Stability against breakup of a biexciton with hole mass 2 and electron masses 3 and 1

Four point charges move in continuous three-dimensional space, with H = Σ pᵢ²/2mᵢ + Σᵢ<ⱼ qᵢqⱼ/rᵢⱼ and ħ = 1. Particles 1 to 4 have charges −1, +1, +1, −1 and masses 3, 2, 2, 1. E is the bottom of the spectrum, at zero total momentum, with identical particles symmetric in space. Labels such as 12 name groups of particles. Is there a bound state, and by how much?

All bounds are rounded outwards (lower ones down, upper ones up), with T and the required −V rounded up. Percentages come from the printed numbers and, except the first trial function's, are rounded down.

By the HVZ theorem the continuum starts at the lowest breakup into two fragments. A trial energy proves binding only against lower bounds on those. A fragment with no attraction counts as 0, and a pair with attraction −g/r and ν = 1/mᵢ + 1/mⱼ has −g²/(2ν). Triples are bounded below by a verified local energy (Barta) or by their pairs. Upper bounds come from Gaussians or from their own breakups. Rounded outwards:
12, 13: g = 1, ν = 5/6, energy −0.6
24, 34: g = 1, ν = 1.5, energy [−0.33334, −0.33333]
123: [−0.63117, −0.62734], at least 4.5% below its pair 12
124, 134: [−0.60083, −0.60000], not shown to be below its pair 12
234: [−0.35441, −0.35268], at least 5.8% below its pair 24

The breakups, up to symmetry, are:
fragments | their charges | energy
12 + 34 | 0, 0 | [−0.93334, −0.93333]
123 + 4 | +1, −1 | [−0.63117, −0.62734]
124 + 3 | −1, +1 | [−0.60083, −0.60000]
234 + 1 | +1, −1 | [−0.35441, −0.35268]
14 + 23 | −2, +2 | 0
The lowest is 12 + 34.

A first trial function is exp(−Σ aᵢⱼrᵢⱼ²), with a₁₂ = a₁₃ = 0.18, a₂₄ = a₃₄ = 0.051 and the rest zero. Its kinetic energy is (3/2)Σaν ≈ (3/2)(2 × 0.18 × 5/6 + 2 × 0.051 × 1.5) ≈ 0.680. Each ⟨1/r⟩ is √(8/(πΩ)), where Ω is the pair's resistance in a network of conductances aᵢⱼ: Ω₁₂ = Ω₁₃ = 4.942, Ω₁₄ = 12.58, Ω₂₃ = 8.658, Ω₂₄ = Ω₃₄ = 11.97. The potential energy is −2 × 0.7178 + 0.4499 + 0.5423 − 2 × 0.4612 ≈ −1.366. The total, about −0.686, is 27% short of −0.93334.

Sums of such Gaussians, symmetrized and with every aᵢⱼ locally optimized as a random search adds terms, under a growing cap on their widths, give in ball arithmetic the upper bounds U. Margins are relative, and rounded down.
Gaussians | U | margin below −0.93334 | seconds
1 | −0.795 | −14.9% | 0.02
3 | −0.909 | −2.61% | 0.07
8 | −0.946 | 1.35% | 0.2
20 | −0.96139 | 3.00% | 0.8
60 | −0.96450 | 3.33% | 1.9
200 | −0.96475 | 3.36% | 10

U first passes −0.93334 with eight Gaussians. The system is bound, by at least 0.0314. A separate splitting of H into triples gives E ≥ −1.0828, so the binding energy is at most 0.150.

In the last trial state (⟨1/r⟩ is rounded so as to raise the energy, and ⟨r⟩ is uncertified):
pairs | qᵢqⱼ | ⟨1/r⟩ | ⟨r⟩ | ⟨r⟩ of the pair alone
12, 13 | −1 | 0.84337 | 2.11 | 1.25
14 | +1 | 0.39163 | 3.40 | –
23 | +1 | 0.42726 | 3.13 | –
24, 34 | −1 | 0.53082 | 2.87 | 2.25
Its potential energy is thus V ≤ −1.9294, and its kinetic energy is found to be T ≤ 0.74881/m₁ + 0.48890/m₂ + 0.48890/m₃ + 0.22627/m₄. For other masses the same state, best dilated, gives E ≤ −V²/(4T). That proves binding if it's below each breakup whose fragments don't have opposite charges, since a 1/r tail binds any that do. For example:
change | T | E ≤ | those breakups ≥ | verdict
m₁ × 0.8 | 1.0272 | −0.9060 | −0.8788 (12 + 34) | bound
m₁ × 1.25 | 0.91486 | −1.0172 | −0.9856 (12 + 34) | bound
m₂ × 0.8 | 1.0259 | −0.9071 | −0.9077 (13 + 24) | undecided
m₂ × 1.25 | 0.91589 | −1.0161 | −1.0152 (12 + 34) | bound
m₄ × 0.8 | 1.0214 | −0.9111 | −0.8858 (12 + 34) | bound
m₄ × 1.25 | 0.91952 | −1.0120 | −0.9847 (12 + 34) | bound
m₂ and m₃ × 0.8 | 1.0870 | −0.8561 | −0.8295 (12 + 34) | bound
m₂ and m₃ × 1.25 | 0.86700 | −1.0734 | −1.0390 (12 + 34) | bound
At the original masses it's enough that −V ≥ 1.8979 > √(4 × 0.96478 × 0.93334). The repulsions add up to at most 0.8189 and can only raise thresholds, so they could all be 3.8% stronger.

Suppose that only one level of the trial state's symmetry lay below ρ = −0.93334, which isn't proved. With the state's variance of 0.0199 and ρ − U ≥ 0.0314, Temple's inequality would give E ≥ −0.9647596 − 0.0199/0.0314 ≥ −1.599, no better than −1.0828. A further calculation, which weights the residual by the inverse kinetic energy (Lehmann and Goerisch), would give −0.965414. Without the hypothesis, this shows only that some level lies between that value and ρ.